The fourth gap of the optical superlattice 2.5 cos 2x − 2.5 cos 4x + 1.5 cos 6x

An atom on the infinite line has H = −d²/dx² + V with V = 2.5 cos 2x − 2.5 cos 4x + 1.5 cos 6x, of period π, in recoil units. Bound the gap between bands 4 and 5.

Bounds are rounded outwards (lower ones down, upper ones up). Percentages, and bounds on the gap for this V, come from the printed numbers.

V is even, so by Floquet theory gap n lies between the levels aₙ and bₙ that grow out of cos nx and sin nx. Here they are a₄ and b₄, of period π. Adding the amplitudes gives V ≥ v = −6.5.

a₄ is the third level among 1, cos 2x, cos 4x, …, where
V × 1 = 2.5 cos 2x − 2.5 cos 4x + 1.5 cos 6x
V cos 2x = 1.25 − 1.25 cos 2x + 2 cos 4x − 1.25 cos 6x + 0.75 cos 8x
V cos 4x = −1.25 + 2 cos 2x + 1.25 cos 6x − 1.25 cos 8x + 0.75 cos 10x
V cos 6x = 0.75 − 1.25 cos 2x + 1.25 cos 4x + 1.25 cos 8x − 1.25 cos 10x + 0.75 cos 12x
Twice the mean of f(H − E)g, for f and g up to cos 6x, is the matrix

  [−2E, 2.5, −2.5, 1.5]
  [2.5, 2.75 − E, 2, −1.25]
  [−2.5, 2, 16 − E, 1.25]
  [1.5, −1.25, 1.25, 36 − E]

At E = 16.386 its pivots in Gaussian elimination (exact in sign) are −32.8, −13.4, 0.0482 and −0.267. As three are negative, min–max gives a₄ < 16.386. On the omitted waves H − E ≥ q² + v − E, where q ≥ 8 is the wave number. So the Schur complement is at least the matrix minus Σ uuᵀ/(q² + v − E), with u each wave's column of couplings. For the lower bound take E = 16.342:

omitted | u | denominator
cos 8x | (0, 0.75, −1.25, 1.25) | 64 − 6.5 − 16.342 = 41.158
cos 10x | (0, 0, 0.75, −1.25) | 100 − 6.5 − 16.342 = 77.158
cos 12x | (0, 0, 0, 0.75) | 144 − 6.5 − 16.342 = 121.158

The entries that change are
(2, 2): −13.592 − 0.5625/41.158 ≈ −13.605667
(2, 3): 2 + 0.9375/41.158 ≈ 2.022778
(2, 4): −1.25 − 0.9375/41.158 ≈ −1.272778
(3, 3): −0.342 − 1.5625/41.158 − 0.5625/77.158 ≈ −0.387254
(3, 4): 1.25 + 1.5625/41.158 + 0.9375/77.158 ≈ 1.300114
(4, 4): 19.658 − 1.5625/41.158 − 1.5625/77.158 − 0.5625/121.158 ≈ 19.595143

The pivots become −32.7, −13.4, 0.0540 and 0.238. As only two are negative, a₄ ≥ 16.342.

b₄ is the second level among sin 2x, sin 4x, sin 6x, …, where
V sin 2x = 1.25 sin 2x + 0.5 sin 4x − 1.25 sin 6x + 0.75 sin 8x
V sin 4x = 0.5 sin 2x + 1.25 sin 6x − 1.25 sin 8x + 0.75 sin 10x
V sin 6x = −1.25 sin 2x + 1.25 sin 4x + 1.25 sin 8x − 1.25 sin 10x + 0.75 sin 12x
V sin 8x = 0.75 sin 2x − 1.25 sin 4x + 1.25 sin 6x + 1.25 sin 10x − 1.25 sin 12x + 0.75 sin 14x
Up to sin 8x the matrix is

  [5.25 − E, 0.5, −1.25, 0.75]
  [0.5, 16 − E, 1.25, −1.25]
  [−1.25, 1.25, 36 − E, 1.25]
  [0.75, −1.25, 1.25, 64 − E]

At E = 15.919 its pivots are −10.7, 0.104, 6.64 and −0.00757. As two are negative, b₄ < 15.919. For the lower bound take E = 15.909:

omitted | u | denominator
sin 10x | (0, 0.75, −1.25, 1.25) | 100 − 6.5 − 15.909 = 77.591
sin 12x | (0, 0, 0.75, −1.25) | 144 − 6.5 − 15.909 = 121.591
sin 14x | (0, 0, 0, 0.75) | 196 − 6.5 − 15.909 = 173.591

The entries that change are
(2, 2): 0.091 − 0.5625/77.591 ≈ 0.08375
(2, 3): 1.25 + 0.9375/77.591 ≈ 1.26208
(2, 4): −1.25 − 0.9375/77.591 ≈ −1.26208
(3, 3): 20.091 − 1.5625/77.591 − 0.5625/121.591 ≈ 20.06624
(3, 4): 1.25 + 1.5625/77.591 + 0.9375/121.591 ≈ 1.27785
(4, 4): 48.091 − 1.5625/77.591 − 1.5625/121.591 − 0.5625/173.591 ≈ 48.05477

The pivots become −10.7, 0.107, 6.70 and 0.668. As only one is negative, b₄ ≥ 15.909.

So 0.423 ≤ a₄ − b₄ ≤ 0.477. With other numbers of waves in each sector:

waves | b₄ | a₄ | uncertainty/gap | time
3 | [15.904, 15.954] | [16.32, 16.44] | 39% | 3 ms
4 | [15.9094, 15.9190] | [16.342, 16.386] | 12% | 2 ms
5 | [15.910199, 15.910276] | [16.3466, 16.3557] | 2.1% | 2 ms
6 | [15.9102027, 15.9102097] | [16.347306, 16.347369] | 0.016% | 2 ms
7 | [15.91020299, 15.91020333] | [16.3473091, 16.3473155] | 0.0015% | 2 ms
8 | [15.91020299, 15.91020301] | [16.34730932, 16.34730965] | 8.0×10⁻⁵% | 2 ms

The gap therefore lies in [0.43710631, 0.43710666]. Against a₄ ≈ 16.34731, the upper bound from four waves, 16.38537, is 0.03806 too high and the lower one, 16.34262, is 0.00469 too low. Using the smallest denominator throughout would leave it 0.01200 too low. Aronszajn's projection of V − v on the same waves leaves it 0.00256 too low.

Perturbatively, a₄ − b₄ is about twice the amplitude for scattering from wave number −4 to 4. Keeping only forward steps:
−4 → −2 → 0 → 2 → 4: 1.25×1.25×1.25×1.25/(12×16×12) ≈ 0.00106
−4 → −2 → 0 → 4: 1.25×1.25×(−1.25)/(12×16) ≈ −0.0102
−4 → −2 → 2 → 4: 1.25×(−1.25)×1.25/(12×12) ≈ −0.0136
−4 → −2 → 4: 1.25×0.75/12 ≈ 0.0781
−4 → 0 → 2 → 4: (−1.25)×1.25×1.25/(16×12) ≈ −0.0102
−4 → 0 → 4: (−1.25)×(−1.25)/16 ≈ 0.0977
−4 → 2 → 4: 0.75×1.25/12 ≈ 0.0781
Twice their sum is about 0.442, which is 1.01 times the true value.

Changing one amplitude:

amplitude of cos 6x | a₄ − b₄
−1.5 | [−0.192, −0.191]
0 | [0.127, 0.128]
0.75 | [0.283, 0.284]
1.5 | [0.437, 0.438]
3 | [0.726, 0.727]
4.5 | [0.986, 0.987]

The change of sign proves that gap 4 closes for some amplitude between −1.5 and 0.